An electron in a hard sphere with a cubic field

In atomic units and without spin, H = ½p² + 20(x⁴ + y⁴ + z⁴ − 3x²y² − 3y²z² − 3z²x²) in the continuum ball r < 1, with ψ = 0 at its wall. Enclose E, the lowest level with L_z ≡ 2 mod 4, odd parity in y and odd parity in z. Levels are counted within that sector.

Bounds are rounded outwards (lower ones and floors down, upper ones up). Gaps come from the printed numbers.

Split off U = 20(x⁴ + y⁴ + z⁴ − 3x²y² − 3y²z² − 3z²x²), which is at least −40/3 in the ball. The rest separates, and local energies bound its first levels:
level | orbital (m) | at least | with U = −40/3
1 | 4f (2) | 24.41 | 11.07
2 | 6h (2) | 43.76 | 30.42
3 | 5f (2) | 54.25 | 40.91
4 | 8k (2) | 67.94 | 54.60

Try f = r³(1 − r)Y(3, 2), where Y(ℓ, m) are normalized spherical harmonics with Condon–Shortley signs, taken real and going as sin mφ.
  (x⁴ + y⁴ + z⁴ − 3x²y² − 3y²z² − 3z²x²)Y(3, 2) = r⁴[−(4/11)Y(3, 2) + (5√858/858)Y(7, 6) + (5√6/66)Y(7, 2)], and ⟨r⁴⟩ = 33/91.
With ⟨½p²⟩ = 55/2, E ≤ 27.5 − 240/91 ≤ 24.87, and the variance is 342.0. Temple's bound E ≥ ⟨H⟩ − variance/(ρ − ⟨H⟩) needs a floor ρ under level 2 but above ⟨H⟩, and 30.42 is one.

To raise it, replace U by sU − (40/3)(1 − s), so that every level rises with s. A floor ρ for one level then stays valid at larger s. There, each negative root of (H − ρ)v = μ(H − ρ)²v in a basis gives a floor ρ + 1/μ for one of the levels below (Lehmann). With 100 polynomials, and each s chosen beforehand from their Ritz values:
s | floor used | new floors, from level 1 | seconds, given the matrices
1 | 54.60 for level 4 | 22.37, 42.60, 52.52 | 0.004
With ρ = 42.60 as the floor for level 2, the single function f gives about 24.863 − 342.0/17.74, so E ≥ 5. Three orthogonal functions, each normalized, do better:
function | row of H | row of H² | coefficient
r³(1 − r)Y(3, 2) | 24.8626, 10.0766, 1.5315 | 960.150, 1852.350, 189.979 | 100
r³(1 − r)(r − 3/4)Y(3, 2) | 10.0766, 64.8137, 1.2752 | 1852.350, 8114.861, 281.023 | −25
r⁷(1 − r)Y(7, 2) | 1.5315, 1.2752, 84.6919 | 189.979, 281.023, 12261.533 | −1
That mixture has ⟨H⟩ ≈ 238593.7144/10626 ≈ 22.4538, ⟨H²⟩ ≈ 5399855.008/10626 ≈ 508.174 and variance 4.00, so 22.25 ≤ E ≤ 22.46.

Lehmann's lower bound is Temple's for the best mixture. Here it and Ritz's upper bound use polynomials in r, x, y and z that vanish at the wall, and Δ ≈ 20.2 is the distance to level 2.
degree | functions | Lehmann from 30.42 | Lehmann from 42.60 | Ritz | gap/Δ | seconds, given the matrices
4 | 1 | −37 | 5 | 25 | 0.99 | 0.003
5 | 2 | 21.93 | 22.25 | 22.47 | 0.011 | 0.003
6 | 4 | 21.96 | 22.25 | 22.45 | 0.0099 | 0.003
7 | 6 | 22.09 | 22.30 | 22.44 | 0.0069 | 0.003
8 | 10 | 22.17 | 22.319 | 22.395 | 0.0038 | 0.003
10 | 20 | 22.3755 | 22.37683 | 22.37762 | 3.9e-5 | 0.004
12 | 35 | 22.37695 | 22.37731 | 22.37754 | 1.1e-5 | 0.004
14 | 56 | 22.3775118 | 22.37751321 | 22.37751411 | 4.5e-8 | 0.005

The best function has ⟨x⁴ + y⁴ + z⁴ − 3x²y² − 3y²z² − 3z²x²⟩ ≈ −0.107 (f has −0.132), and its largest weights are 0.9987 on Y(3, 2), 6.9e-4 on Y(7, 2), 5.9e-4 on Y(7, 6), 1.0e-6 on Y(9, 6) and 2.5e-7 on Y(11, 2) (uncertified).

Scaling the applied field:
factor | steps in s | level 2's floor before | after | lower | upper
0.1 | 0 | 42.42 | 42.42 | 24.2212 | 24.2213
0.3 | 1 | 39.76 | 43.44 | 23.8263 | 23.8264
0.7 | 1 | 34.42 | 42.98 | 23.0112 | 23.0113
1 | 1 | 30.42 | 42.60 | 22.3775 | 22.3776
1.3 | 2 | 26.42 | 42.20 | 21.7240 | 21.7241